Free energy of a mixed-spin Heisenberg cluster of seven sites

Quantum spins a, c, d, e, f, g of size 1 and b of size 2 have H = ΣJ S·S′ = a·b + a·c + a·f + b·c + b·d + b·e + b·f + d·e + e·f + f·g. With ħ and Boltzmann's constant 1, bound F = −T ln Z at T = 3.

Bounds are rounded outwards (lower ones down, upper ones up), and the gaps between them come from the printed numbers.

There are 3⁶ × 5 = 3645 states. With X = S(S + 1) = 2 and 6, the means mₙ of Hⁿ over them are m₁ = 0, m₂ = ΣJ²XX′/3 = (5×2×6 + 5×2²)/3 = 80/3 and, with four triangles, abc, abf, bde and bef, m₃ = (2/3)ΣΠ(JX) − ΣJ³XX′/6 = (2/3)(4×24) − 80/6 = 152/3. Exact integer traces give the next ones as 17584/9, 92320/9, 2032504/9, 17458168/9.

Adding angular momenta, (a·b + a·c + b·c) ≥ −5, f·(a + b + e + g) ≥ −6 and (b·d + b·e + d·e) ≥ −5, so H ≥ −16. Parallel spins give the ceiling 15.

Z/3645 is the mean over the spectrum of φ(x) = exp(−(1/3)x), whose derivatives alternate in sign. A Gauss, Radau or Lobatto rule replaces the spectrum by a few weighted nodes with the same first K moments. It fixes none, one or both of those two ends as nodes, and the others are the roots of an orthogonal polynomial. By Hermite's remainder it overestimates Z if it has a node at −16, and otherwise underestimates it.
K = 2: Radau gives (5/53) φ(−16) + (48/53) φ(5/3) ≈ 19.54 + 0.52, so F ≥ −33.600.
   Radau gives (135/151) φ(−16/9) + (16/151) φ(15) ≈ 1.617 + 0.001, so F ≤ −26.046.
K = 3: Lobatto gives 0.04379 φ(−16) + 0.8880 φ(−29/80) + 0.06817 φ(15) ≈ 9.07 + 1.00 + 0.0005, so F ≥ −31.533.
   Gauss, from the roots of 30x² − 57x − 800, gives 0.59047 φ(−4.3006) + 0.4095 φ(6.201) ≈ 2.476 + 0.052, so F ≤ −27.385.
K = 4: Radau, from the roots of 2922x² − 13290x − 65023, gives 0.01440 φ(−16) + 0.68480 φ(−2.9627) + 0.3008 φ(7.511) ≈ 2.9826 + 1.8385 + 0.0246, so F ≥ −29.338.
   Radau, from the roots of 15285x² + 28995x − 304424, gives 0.432122 φ(−5.51095) + 0.5390 φ(3.614) + 0.02890 φ(15) ≈ 2.7127 + 0.1616 + 0.0002, so F ≤ −27.770.
K = 5: Lobatto, from the roots of 1179231x² − 416295x − 24447979, gives 0.006396 φ(−16) + 0.5297 φ(−4.380) + 0.4418 φ(4.733) + 0.02208 φ(15) ≈ 1.325 + 2.281 + 0.091 + 0.0001, so F ≥ −28.526.
   Gauss, from the roots of x³ − 4.531x² − 64.66x + 70.16, gives 0.2848 φ(−6.694) + 0.5874 φ(1.028) + 0.1278 φ(10.20) ≈ 2.652 + 0.417 + 0.004, so F ≤ −27.971.
K = 6: Radau, from the roots of x³ − 7.6193x² − 50.612x + 138.88, gives 0.0026737 φ(−16) + 0.37874 φ(−5.6595) + 0.5265 φ(2.219) + 0.09204 φ(11.06) ≈ 0.5538 + 2.4983 + 0.2513 + 0.0023, so F ≥ −28.191.
   Radau, from the roots of x³ + 1.2269x² − 53.735x − 44.516, gives 0.1923 φ(−7.558) + 0.5558 φ(−0.8233) + 0.2380 φ(7.154) + 0.01388 φ(15) ≈ 2.388 + 0.731 + 0.022 + 9×10⁻⁵, so F ≤ −28.037.

Twenty traces took 14 s. Gaps are relative to −T ln 3645 − F, which is 3.46 at the last row's midpoint, and K = 11 is skipped.
K | F ≥ | F ≤ | gap
6 | −28.191 | −28.037 | 4.5%
7 | −28.097 | −28.058 | 1.1%
8 | −28.0740 | −28.0649 | 0.26%
9 | −28.0683 | −28.0664 | 0.055%
10 | −28.06715 | −28.06678 | 0.011%
12 | −28.066873 | −28.066861 | 0.00035%
13 | −28.0668654 | −28.0668637 | 4.9×10⁻⁵%
For the lower bound at K = 6, the bond-by-bond floor −25 gives −28.546, and the floor −11.55 from a certified diagonalization gives −28.114.

The susceptibility has χT = tr M²e^(−H/T)/Z, with M = ΣSᶻ. The same rules bound that trace, on the spectrum weighted by M², and it is divided by the opposite bound on Z. The mean of M² over all states is ΣX/3 = 6, that of M²H is (2/9)ΣJXX′ = 160/9, and higher powers of H give 6064/27, 47824/27, 1859104/81, 61274960/243. With K = 12:
T | F ≥ | F ≤ | χT ≥ | χT ≤
12 | −99.463 | −99.462 | 4.733 | 4.734
6 | −51.178 | −51.177 | 3.841 | 3.842
3 | −28.067 | −28.066 | 2.781 | 2.782
3/2 | −17.768 | −17.760 | 1.89 | 1.92
3/4 | −14.42 | −13.62 | 0.43 | 6.23